Quenched free energy of a disordered hard-core gas on a ladder

No two neighbouring sites of an infinite two-leg ladder may both be occupied. A step adds a rung, with weight u for a particle on the first leg, v for one on the second, or w if it is empty. Steps are independently of type A with (v, w) = (4, 1) or B with (v, w) = (1, 4), with probabilities 3/4 and 1/4, and u = 1 throughout. Bound γ = lim ⟨ln Z⟩/N = −βf per step.

Bounds are rounded outwards (lower ones down, upper ones up), as are the least and greatest ratios below. Gaps come from the printed numbers.

The state is the last rung, 00, 10 or 01. From the old state (row) to the new (column), the transfer matrices are A = [1 1 4; 1 0 4; 1 1 0] and B = [4 1 1; 4 0 1; 4 1 0].

By Jensen, averaging Z itself bounds γ from above: (3/4)A + (1/4)B = [7 4 13; 7 0 13; 7 4 0]/4 has the characteristic polynomial 16λ³ − 28λ² − 171λ − 91 and top eigenvalue 4.4434, so γ ≤ 1.4915. Multiplying each type's matrix by some c > 0 only adds ⟨ln c⟩ to γ, but can improve this annealed bound (Morita). Annealing shifts the types' frequencies to 0.643 and 0.357, and c = (5, 3) counters that. It gives [27 18 63; 27 0 63; 27 18 0]/4, with eigenvalue 18.9997, and subtracting (3/4) ln 5 + (1/4) ln 3 leaves γ ≤ 1.4627. Such weights on runs of 2, 3 and 4 steps give 1.46130, 1.461149 and 1.461110. From below, ln Z is convex in the entries' logarithms, so each entry may be replaced by its geometric mean: [1.4142 1 2.8284; 1.4142 0 2.8284; 1.4142 1 0] has eigenvalue 3.8353, and γ ≥ 1.3442.

End the product of matrices with the column e = (4, 3, 2), which doesn't change γ. A step M after the k steps W multiplies Z by a weighted mean of the ratios of WMe's components to We's, whatever came earlier. So the mean logarithms of the least and greatest ratio bound γ.
k = 0: Ae = (15, 12, 7): 7/2 to 4; Be = (21, 18, 19): 21/4 to 19/2. So (3/4) ln(7/2) + (1/4) ln(21/4) ≤ γ ≤ (3/4) ln 4 + (1/4) ln(19/2), or 1.354 ≤ γ ≤ 1.603.
k = 1: AAe = (55, 43, 27): 43/12 to 27/7; ABe = (115, 97, 39): 39/7 to 97/12; BAe = (79, 67, 72): 67/18 to 72/19; BBe = (121, 103, 102): 102/19 to 121/21. So (9/16) ln(43/12) + (3/16) ln(39/7) + (3/16) ln(67/18) + (1/16) ln(102/19) ≤ γ ≤ (9/16) ln(27/7) + (3/16) ln(97/12) + (3/16) ln(72/19) + (1/16) ln(121/21), or 1.391 ≤ γ ≤ 1.511.
k = 2: AAAe = (206, 163, 98): 98/27 to 163/43; AABe = (368, 271, 212): 271/43 to 212/27; ABAe = (434, 367, 146): 146/39 to 367/97; ABBe = (632, 529, 224): 529/97 to 224/39; BAAe = (290, 247, 263): 263/72 to 247/67; BABe = (596, 499, 557): 499/67 to 557/72; BBAe = (455, 388, 383): 383/102 to 388/103; BBBe = (689, 586, 587): 586/103 to 587/102. So 1.433 ≤ γ ≤ 1.490.
k = 3: AAAAe = (761, 598, 369): 598/163 to 369/98; AAABe = (1487, 1216, 639): 639/98 to 7.461; AABAe = (1385, 1018, 801): 3.756 to 801/212; AABBe = (2057, 1528, 1161): 5.476 to 5.639; ABAAe = (1589, 1342, 537): 3.656 to 537/146; ABABe = (3323, 2824, 1095): 15/2 to 7.695; ABBAe = (2375, 1987, 843): 3.756 to 843/224; ABBBe = (3623, 3037, 1275): 5.691 to 5.742; BAAAe = (1085, 922, 987): 922/247 to 987/263; BAABe = (1955, 1684, 1743): 6.627 to 6.818; BABAe = (2249, 1882, 2103): 3.771 to 3.776; BABBe = (3281, 2752, 3057): 5.488 to 5.516; BBAAe = (1670, 1423, 1407): 3.667 to 3.674; BBABe = (3440, 2941, 2883): 7.527 to 7.580; BBBAe = (2591, 2203, 2208): 3.759 to 3.762; BBBBe = (3929, 3343, 3342): 5.693 to 5.705. The unrounded ratios give 1.446 ≤ γ ≤ 1.475.

Gaps are relative to the plain annealed bound's excess over the last row's midpoint, 0.0304.
k | sequences | γ ≥ | γ ≤ | gap | time
3 | 16 | 1.446 | 1.475 | 95% | <0.01 s
4 | 32 | 1.454 | 1.468 | 46% | <0.01 s
5 | 64 | 1.4577 | 1.4642 | 21% | <0.01 s
6 | 128 | 1.4596 | 1.4627 | 10% | <0.01 s
7 | 256 | 1.4603 | 1.4619 | 5.3% | <0.01 s
8 | 512 | 1.46075 | 1.46147 | 2.4% | <0.01 s
10 | 2,048 | 1.46101 | 1.46119 | 0.59% | 0.01 s
12 | 8,192 | 1.461077 | 1.461116 | 0.13% | 0.04 s
14 | 32,768 | 1.4610918 | 1.4611008 | 0.030% | 0.2 s
16 | 131,072 | 1.4610951 | 1.4610973 | 0.0072% | 0.7 s
18 | 524,288 | 1.46109593 | 1.46109642 | 0.0016% | 3 s

The periodic chain AABA = [101 87 360; 75 66 260; 57 47 216] grows at 1.4809 per step, above γ. Long pure stretches, with eigenvalues 3.7136 and (5 + √41)/2, give 1.4192, below γ.